Raising a 2-RDM bound without knowing the answer: the valence electrons of BSi⁻ at 4.05 Å

BSi⁻, with its nuclei 4.05 Å apart along z. We keep 8 electrons in 8 localized ROHF/cc-pVTZ orbitals of the triplet, and freeze the other 12. Filled in the mean field: 1 = s(B), 2 = s(Si), 3 = px(Si). Half filled: 4 = pz(B), 5 = py(Si). Empty: 6 = px(B), 7 = py(B), 8 = pz(Si).

H = Σ h_pq E_pq + ½ Σ (pq|rs)(E_pq E_rs − δ_qr E_ps), where E_pq = a_p†a_q + b_p†b_q, and a and b annihilate up and down electrons. Our bounds are for this finite model, defined by these rounded integrals, with h_pq = h_qp, (pq|rs) = (qp|rs) = (rs|pq) and all others zero. Repulsion integrals under 3 were replaced by their mean field. All energies are in millihartree.
h11 = −1860, h22 = −1971, h33 = −1556, h44 = −1641, h55 = −1574, h66 = −1631, h77 = −1632, h88 = −1679, h12 = −7, h14 = −102, h18 = −16, h24 = 4, h28 = 74, h36 = 8, h48 = 10, h57 = 4
(11|11) = 458, (11|22) = 128, (11|33) = 133, (11|44) = 433, (11|55) = 126, (11|66) = 441, (11|77) = 449, (11|88) = 138, (22|22) = 395, (22|33) = 326, (22|44) = 137, (22|55) = 338, (22|66) = 136, (22|77) = 130, (22|88) = 367, (33|33) = 302, (33|44) = 140, (33|55) = 279, (33|66) = 141, (33|77) = 133, (33|88) = 298, (44|44) = 444, (44|55) = 133, (44|66) = 405, (44|77) = 412, (44|88) = 149, (55|55) = 325, (55|66) = 132, (55|77) = 128, (55|88) = 308, (66|66) = 458, (66|77) = 419, (66|88) = 145, (77|77) = 475, (77|88) = 139, (88|88) = 374
(14|14) = 90, (16|16) = 92, (17|17) = 94, (23|23) = 66, (25|25) = 70, (26|26) = 3, (28|28) = 80, (35|35) = 17, (36|36) = 15, (38|38) = 19, (46|46) = 23, (47|47) = 24, (48|48) = 5, (57|57) = 3, (58|58) = 19, (67|67) = 24
(11|14) = −5, (11|18) = 11, (11|24) = 10, (11|28) = −21, (11|36) = 47, (11|48) = 31, (11|57) = 21, (22|14) = 20, (22|18) = −3, (22|24) = −11, (22|36) = −40, (22|48) = −17, (22|57) = −19, (33|14) = 18, (33|24) = −7, (33|28) = −3, (33|36) = −33, (33|48) = −12, (33|57) = −13, (44|14) = 13, (44|18) = 11, (44|24) = 11, (44|28) = −24, (44|36) = 41, (44|48) = 31, (44|57) = 19, (55|14) = 18, (55|24) = −8, (55|36) = −30, (55|48) = −13, (55|57) = −18, (66|14) = 6, (66|18) = 12, (66|24) = 9, (66|28) = −20, (66|36) = 48, (66|48) = 28, (66|57) = 19, (77|14) = 6, (77|18) = 12, (77|24) = 9, (77|28) = −21, (77|36) = 44, (77|48) = 29, (77|57) = 23, (88|14) = 23, (88|18) = −3, (88|24) = −8, (88|28) = −3, (88|36) = −32, (88|48) = −17, (88|57) = −15
(13|16) = 14, (14|18) = 9, (14|28) = −7, (15|17) = 6, (16|23) = 4, (16|46) = 5, (16|68) = 5, (17|25) = 4, (17|47) = 5, (17|78) = 5, (23|26) = −14, (24|28) = −6, (24|36) = 3, (25|27) = −7, (25|45) = −3, (28|36) = −4, (34|46) = 4, (35|56) = −3, (36|48) = 7, (36|57) = 6, (37|67) = 4, (38|68) = −3, (46|68) = 3, (47|78) = 3, (48|57) = 3

We want a good lower bound on the energy E of the lowest triplet, and will compare with a trial state only at the end. The variational 2-RDM (two-electron reduced density matrix) lower bound, or bootstrap, is a semidefinite program. Its unknowns are the one- and two-body moments (expectation values), and it minimizes ⟨H⟩ under conditions that the true state meets. The moments that it finds, the minimizer, need not be those of any state. They can be taken real, and averaged over spin rotations and the changes of orbitals' signs that leave H unchanged. For an open shell, averaging over rotations makes the program smaller but the bound weaker. We start with the sum rules ⟨N⟩ = 8, ⟨E_pq N⟩ = 8⟨E_pq⟩ and ⟨S²⟩ = 2, and with ⟨O†O⟩ ≥ 0 for every O that removes two electrons (the P condition), adds two (Q) or moves one (G). At each step we try further conditions, going on to larger ones, up to a limit, if none gains much. We shortlist them by their results, and from that list keep the cheapest that gains at least three quarters as much as the best.

For orbital 1, say, α1 = a1†a1, β1 = b1†b1, α1′ = 1 − α1, n1 = E11, m1 = 2 − n1, q1 = n1 − 1, S1 is its spin, and z1, s1 and d1 project on zero, single and double occupation. Numbers are computed in floating point unless they are called proved. Proved bounds are rounded outwards. Unproved energies and gains can be off by 1 in their last digit, as we round them so that they add up. Working uses the printed numbers, an expectation value given without working uses the unrounded moments, and a 0 may be a small number rounded.

Step 1. P, Q and G give −7891.427. We show a few of the moments, rounded, in units of 10⁻⁴.
moment | meaning | minimizer
n7 | electrons in py(B) | 4044
n6 | electrons in px(B) | 4031
q4 | excess electrons in pz(B) | −3053
m1n7 | holes in s(B) times electrons in py(B) | 2964
m1n6 | holes in s(B) times electrons in px(B) | 2670
q4n6 | excess electrons in pz(B) times electrons in px(B) | −1797
S4·S8 | spin correlation of pz(B) and pz(Si) | −3049
S3·S5 | spin correlation of px(Si) and py(Si) | 2280
S5·S8 | spin correlation of py(Si) and pz(Si) | 1841
E63E84 | electrons from px(Si) to px(B) and from pz(B) to pz(Si) | −4221
E84E75 | electrons from pz(B) to pz(Si) and from py(Si) to py(B) | −3319
E84 | an electron from pz(B) to pz(Si) | −3304

Erdahl's T1 condition is ⟨O†O + OO†⟩ ≥ 0 for any sum O of products of three annihilators. The three-body terms cancel. T2 is like T1, but for products of a creator followed by two annihilators. The negative eigenvalues of the whole T1 matrix, over spin orbitals, add up to −23221 in those units, with most weight on products of the orbitals 167 (10%), 168 (6%), 148 (6%) and 178 (5%). Those of T2 add up to −79114, led by 1†18 (3%), 1†13 (3%), 1†16 (2%) and 1†14 (2%).

To find the numbered tests, we scan thousands of simple inequalities at the minimizer, and pick a few that it breaks, favouring short ones with a large estimated gain.

(1) The spin of pz(B) can couple to s(B) only while that holds one electron, and S1·S4 is −¾ in a singlet and ¼ in a triplet. So S1·S4 ≤ ¼ s1.
⟨¼ s1 − S1·S4⟩ = ¼(168) − 412 = −370, which is impossible.

(2) The spin of s(B) can't pair fully with px(Si), py(Si) and pz(Si) at once. They have spin j ≤ 3/2, and its product with a spin ½ is at least −(j + 1)/2. So S1·(S3 + S5 + S8) ≥ −(5/4) s1.
⟨(5/4) s1 + S1·S3 + S1·S5 + S1·S8⟩ = (5/4)(168) + (−442) + (−446) + (−475) = −1153, which is impossible.

Braces limit O to some orbitals. Three sets in braces give the orbitals for each of O's three factors. Doublet or quartet limits O to that spin. We can ask that a few orbitals have a positive reduced density matrix, with only the electron numbers and spins that the other orbitals can complete. Its higher moments are new unknowns, shared with any other condition on those orbitals.
A condition's cost is its number of Lagrange multipliers: one for an equation or inequality, and r(r + 1)/2 for each spin block with r rows, which makes 6304 for P, Q and G. Its least eigenvalue is that of its matrix at the current minimizer, in the moments' units, with a row for each distinct product of operators. Its gain is the rise in the bound when we add it and solve again. A density matrix has a row for each allowed state. Higher moments are chosen to make the least eigenvalue as large as possible, even where kept conditions share them.
To search for good orbitals for a type of condition, we estimate the gains of many choices, solve with up to three of the most promising, and list the best. Other candidates may just take the orbitals of a numbered test. In all we solve with 12 conditions, and list 8.
condition | cost | least eigenvalue | gain
(1) alone | 1 | – | 1.517
(2) alone | 1 | – | 1.151
density matrix of {1,4} | 15 | −187 | 1.878
quartet T1 on {1,2,3,4,6,8} | 210 | −278 | 0.287
T1 on {1,4,6,7} | 220 | −234 | 1.104
density matrices of {1,4,6}, {1,4,7} and {1,4,8} | 315 | −48 | 11.536
quartet T2 on {1,4}†{1,4,5,6,8}{3,4,5,6,8} | 465 | −387 | 1.900
doublet T1 on {1,4}{4,6,7}{3,4,6,7,8} | 703 | −421 | 4.046
We keep the density matrices of {1,4,6}, {1,4,7} and {1,4,8}, and the bound rises to −7879.891.

Step 2. From here on we mostly pick moments that have changed a lot, or that a test below depends on.
moment | meaning | last minimizer | minimizer
m1 | holes in s(B) | 2373 | 1523
z2 | s(Si) empty | 132 | 151
q3q5 | excess electrons in px(Si) times excess electrons in py(Si) | 61 | −108
S3·S6 | spin correlation of px(Si) and px(B) | −1175 | −479
E41E82 | electrons from s(B) to pz(B) and from s(Si) to pz(Si) | 526 | 1408

The negative eigenvalues of T1 add up to −18840, led by 167 (9%), 336 (4%), 178 (4%) and 248 (4%). Those of T2 add up to −66624, led by 1†13 (2%), 1†18 (2%), 1†16 (2%) and 4†58 (2%).

(3) This tests the amplitude for moving an electron from px(Si) to px(B) with the T2 operators u = b1†a1a3 and v = b1†a1a6, writing (u,v) for ⟨u†v + vu†⟩.
(u,u) = ⟨α1β1′α3 + α1′β1α3′⟩ = ⟨½ m1 − z1 + ⅔ S1·S3⟩ = ½(1523) − 673 + ⅔(−294) = −107.5, which is already impossible
(v,v) = ⟨α1β1′α6 + α1′β1α6′⟩ = ⟨½ m1 − z1 + ⅔ S1·S6⟩ = ½(1523) − 673 + ⅔(37) ≈ 113
(u,v) = ⟨−a6†a3α1′ + a6†a3β1′⟩ = ⟨⅙ E63m1 − ⅓ E61E13⟩ = ⅙(241) − ⅓(−482) ≈ 201
For O = u − v, (O,O) = −107.5 + 113 − 2(201) = −396.5, which is impossible.

(4) X = m2 − q3 − q5 − q8, or 5 less the electrons in s(Si), px(Si), py(Si) and pz(Si), takes integer values, so X² ≥ X.
⟨X⟩ = ⟨m2 − q3 − q5 − q8⟩ = 305 − (−107) − (−303) − (−1807) = 2522
⟨X²⟩ = ⟨3 + m2 + 2 z2 − s3 − s5 − s8 − 2 m2q3 − 2 m2q5 − 2 m2q8 + 2 q3q5 + 2 q3q8 + 2 q5q8⟩ = 30000 + 305 + 2(151) − 9463 − 9532 − 8139 − 2(76) − 2(137) − 2(275) + 2(−108) + 2(−210) + 2(−178) = 1505
⟨½X(X − 1)⟩ = ½(1505) − ½(2522) = −508.5, which is impossible.

(5) An odd number of electrons in px(Si) leaves a net spin. With Y = q3 and T = 2 S2 − S3, Y + 2Tz is odd, so its square is at least 1, and averaging over rotations gives 3Y² + 4T² ≥ 3.
⟨Y²⟩ = ⟨1 − s3⟩ = 10000 − 9463 = 537
⟨T²⟩ = ⟨3 s2 + ¾ s3 − 4 S2·S3⟩ = 3(4) + ¾(9463) − 4(47) ≈ 6921
⟨3Y² + 4T² − 3⟩ = 3(537) + 4(6921) − 30000 = −705, which is impossible.

T2′ extends T2 by letting each of its two squares add its own single annihilators, on any of the same orbitals, to O.
We solve with 25 conditions, and list 12. From a long list like this one we also drop some at random, but never the best of all.
condition | cost | least eigenvalue | gain
(5) alone | 1 | – | 0.218
(4) alone | 1 | – | 1.370
(3) with any coefficients | 3 | −226 | 0.324
(5) for every choice of orbitals | 56 | – | 0.398
density matrices of {1,2,3}, {1,3,6}, {2,3,5} and {2,3,6} | 420 | −22 | 1.602
quartet T2 on {1,2}†{1,3,4,6,8}{2,3,4,6,8} | 465 | −235 | 0.784
doublet T1 on {1,3,8}{3,6,8}{2,3,4,8} | 903 | −542 | 2.040
density matrix of {2,3,5,8} | 943 | −2.5 | 2.294
T1 on {1,3,8}{1,3,6,8}{1,2,3,4,7,8} | 2206 | −544 | 2.457
T1 on {1,2,3,4,6,8} | 2695 | −608 | 2.576
T2′ on {1,2,3,6} | 2928 | −316 | 1.392
doublet T1 on {1,4,6,7}{3,4,7,8}{3,4,5,6,7,8} | 4095 | −577 | 2.765
We keep the density matrix of {2,3,5,8}, and the bound rises to −7877.597.

Step 3.
moment | meaning | last minimizer | minimizer
q3n6 | excess electrons in px(Si) times electrons in px(B) | −847 | −1286
S3·S6 | spin correlation of px(Si) and px(B) | −479 | −1739
S3·S7 | spin correlation of px(Si) and py(B) | −1282 | −624
S6·S7 | spin correlation of px(B) and py(B) | 207 | 258
E63 | an electron from px(Si) to px(B) | 943 | 1595

The negative eigenvalues of T1 add up to −15257, led by 147 (5%), 168 (4%), 178 (4%) and 336 (4%).

(6) X = q3 + n6, the electrons in px(Si) and px(B) less 1, takes integer values, so X² ≥ X.
⟨X⟩ = ⟨q3 + n6⟩ = −134 + 4679 = 4545
⟨X²⟩ = ⟨1 + n6 − s3 + 2 d6 + 2 q3n6⟩ = 10000 + 4679 − 8952 + 2(261) + 2(−1286) = 3677
⟨½X(X − 1)⟩ = ½(3677) − ½(4545) = −434, which is impossible.

(7) This tests the spins and occupations of s(B), px(B) and py(B) with the T1 operators u = a1a6b7 and v = a1b6a7.
(u,u) = ⟨α1α6β7 + α1′α6′β7′⟩ = ⟨½ m1 − ¼ m1n6 − ¼ m1n7 + ¼ n6n7 + ⅓ S1·S6 − ⅓ S1·S7 − ⅓ S6·S7⟩ = ½(1582) − ¼(1730) − ¼(1864) + ¼(1096) + ⅓(38) − ⅓(44) − ⅓(258) = 78.5
(v,v) = ⟨α1β6α7 + α1′β6′α7′⟩ = ⟨½ m1 − ¼ m1n6 − ¼ m1n7 + ¼ n6n7 − ⅓ S1·S6 + ⅓ S1·S7 − ⅓ S6·S7⟩ = ½(1582) − ¼(1730) − ¼(1864) + ¼(1096) − ⅓(38) + ⅓(44) − ⅓(258) = 82.5
(u,v) = ⟨−a6†b7†b6a7⟩ = ⟨⅔ S6·S7⟩ = ⅔(258) = 172
For O = u − v, (O,O) = 78.5 + 82.5 − 2(172) = −183, which is impossible.

We solve with 9 conditions, and list 8.
condition | cost | least eigenvalue | gain
(6) alone | 1 | – | 0.081
T1 on {1}{6}{7} | 4 | −92 | 0.084
(6) for every choice of orbitals | 28 | – | 0.132
T1 on {1,6,7} | 37 | −92 | 0.084
quartet T1 | 1596 | −169 | 0.351
density matrices of {1,3,6,8} and {3,4,6,8} | 1886 | −12 | 4.547
doublet T1 on {1,4,6,7}{3,4,7,8}{3,4,5,6,7,8} | 4095 | −454 | 2.675
doublet T1 on {3,5,6,7}{1,4,5,7,8}{3,4,5,6,7,8} | 4851 | −446 | 3.121
We keep the density matrices of {1,3,6,8} and {3,4,6,8}, and the bound rises to −7873.050.

Step 4.
moment | meaning | last minimizer | minimizer
q4n7 | excess electrons in pz(B) times electrons in py(B) | −2186 | −2935
S3·S4 | spin correlation of px(Si) and pz(B) | −557 | −1297
S3·S7 | spin correlation of px(Si) and py(B) | −624 | −156
S7·S8 | spin correlation of py(B) and pz(Si) | −963 | −1551
E61² | a pair from s(B) to px(B) | −2230 | −2639

The negative eigenvalues of T1 add up to −11575, led by 147 (8%), 178 (6%), 167 (5%) and 156 (5%). Those of T2 add up to −46795, led by 1†15 (3%), 1†17 (3%), 7†55 (2%) and 5†37 (2%).

(8) This tests the amplitude for moving an electron from py(Si) to py(B) with the T1 operators u = a1a4a7, v = a1a7a8 and w = a1a5a8.
(u,u) = ⟨α1α4α7 + α1′α4′α7′⟩ = ⟨¼ m1 + ¼ n7 − ¼ m1q4 − ¼ m1n7 + ¼ q4n7 + ⅓ S1·S4 + ⅓ S1·S7 + ⅓ S4·S7⟩ = 443
(v,v) = ⟨α1α7α8 + α1′α7′α8′⟩ = ⟨¼ m1 + ¼ n7 − ¼ m1n7 − ¼ m1q8 + ¼ n7q8 + ⅓ S1·S7 + ⅓ S1·S8 + ⅓ S7·S8⟩ = 500
(w,w) = ⟨α1α5α8 + α1′α5′α8′⟩ = ⟨¼ + ¼ q5 + ¼ q8 − ¼ m1q5 − ¼ m1q8 + ¼ q5q8 + ⅓ S1·S5 + ⅓ S1·S8 + ⅓ S5·S8⟩ = 2604
(u,v) = ⟨a8†a4α1′ − a8†a4α7⟩ = ⟨⅙ E84m1 − ⅙ E84n7 + ⅙ E81E14 + ⅙ E74E87⟩ = 150
(u,w) = ⟨a4†a7†a8a5⟩ = ⟨⅙ E45E78 − ⅙ E75E48⟩ = −817
(v,w) = ⟨−a7†a5α1′ + a7†a5α8⟩ = ⟨⅙ E75 − ⅙ E75m1 + ⅙ E75q8 − ⅙ E71E15 − ⅙ E85E78⟩ = 854
For O = 2u − 2v + w, (O,O) = 4(443) + 4(500) + 2604 − 8(150) + 4(−817) − 4(854) = −1508, which is impossible.

We solve with 12 conditions, and list 9.
condition | cost | least eigenvalue | gain
(8) alone | 1 | – | 0.115
T1 on {1}{4,8}{5,7} | 46 | −186 | 0.379
density matrix of {4,5,7,8} | 943 | −13 | 1.854
quartet T1 | 1596 | −236 | 0.331
T2′ on {4,5,7,8} | 2928 | −567 | 0.907
doublet T1 on {3,5,6,7}{1,4,5,7,8}{3,4,5,6,7,8} | 4851 | −472 | 1.965
T1 on {1,3,4,5,6,7,8} | 6958 | −480 | 2.039
T2 on {1,4,5,6,7,8}†{3,5,7}{1,3,5,6,8} | 14874 | −658 | 2.619
all of T1 | 15792 | −498 | 3.157
We keep T2 on {1,4,5,6,7,8}†{3,5,7}{1,3,5,6,8}, and the bound rises to −7870.431.

Step 5.
moment | meaning | last minimizer | minimizer
S1·S2 | spin correlation of s(B) and s(Si) | 1 | 15
S1·S5 | spin correlation of s(B) and py(Si) | −367 | −23
S2·S4 | spin correlation of s(Si) and pz(B) | −49 | −52
S3·S7 | spin correlation of px(Si) and py(B) | −156 | −745
E75E36 | electrons from py(Si) to py(B) and from px(B) to px(Si) | 3904 | 2272

The negative eigenvalues of T1 add up to −3765, led by 167 (7%), 147 (7%), 146 (6%) and 336 (4%). Those of T2 add up to −13644, led by 1†13 (4%), 2†12 (4%), 2†24 (4%) and 1†14 (4%).

(9) W = S2·S4 − S1·S2 vanishes unless s(Si) has an unpaired electron. If only orbital 4 has one too, W ≥ −¾, and if only 1 has, W ≥ −¼. If both have, W is 0 in the quartet and ±½√3 in the doublets. So, rounding down, W ≥ −⅞ s2.
⟨⅞ s2 + S2·S4 − S1·S2⟩ = ⅞(12) + (−52) − 15 = −56.5, which is impossible.

We solve with 6 conditions, and list 5.
condition | cost | least eigenvalue | gain
(9) alone | 1 | – | 0.040
(9) for every choice of orbitals | 336 | – | 0.050
quartet T1 | 1596 | 4.7 | 0.000
T2′ on {1,2,4,8} | 2928 | −135 | 0.753
quartet T2 | 25200 | −125 | 1.267
We keep quartet T2, and the bound rises to −7869.164.

We stop here, as the conditions' gains have become small next to their total so far.

How much is still missing? The bound has risen by 22.263, while the sum of T2's negative eigenvalues, in units of 10⁻³, has gone from −7911 to −695. But that sum can't see what T2 itself misses, so a small one doesn't mean a small gap. To know, we need an upper bound.
A configuration lists the number of electrons in each orbital. The upper bound comes from a trial state, here the lowest triplet eigenvector, at −7851.081. Its main configurations, with their weights rounded down, are 22101011 86.0%, 22111010 6.3%, 02101211 2.3%, 02121011 2.3%, 22102001 1.2%, 22112000 0.44%. So the gap was 40.346 and is now 18.083, with 55% of it closed.

These five additions cost 43218. Leaving out each addition in turn would lose 5.217, 3.024, 3.326, 1.690 and 1.267. For comparison, P, Q and G would leave 30.676 with all of T1 at a cost of 15792, or 17.855 with all of T2′ at a cost of 164856.

For the member of the multiplet with Sz = S, which S₊ annihilates, instead of the average over rotations, P, Q and G alone would cost 18200 and leave an energy gap of 33.854.

For the conditions that we kept, the Lagrange multipliers write H as a constant plus terms with nonnegative expectation values (a sum-of-squares certificate, too long to print). Rounding them and the trial state, checking in exact arithmetic and rounding the result outwards proves −7869.165 ≤ E ≤ −7851.081.
Evaluating the certificate in the trial state shows where the remaining gap is, rounded so as to add up: 1.561 in P, 2.015 in Q, 7.094 in G, 1.142 in the density matrices of {1,4,6}, {1,4,7} and {1,4,8}, 1.232 in the density matrix of {2,3,5,8}, 0.895 in the density matrices of {1,3,6,8} and {3,4,6,8}, 2.530 in T2 on {1,4,5,6,7,8}†{3,5,7}{1,3,5,6,8} and 1.614 in quartet T2.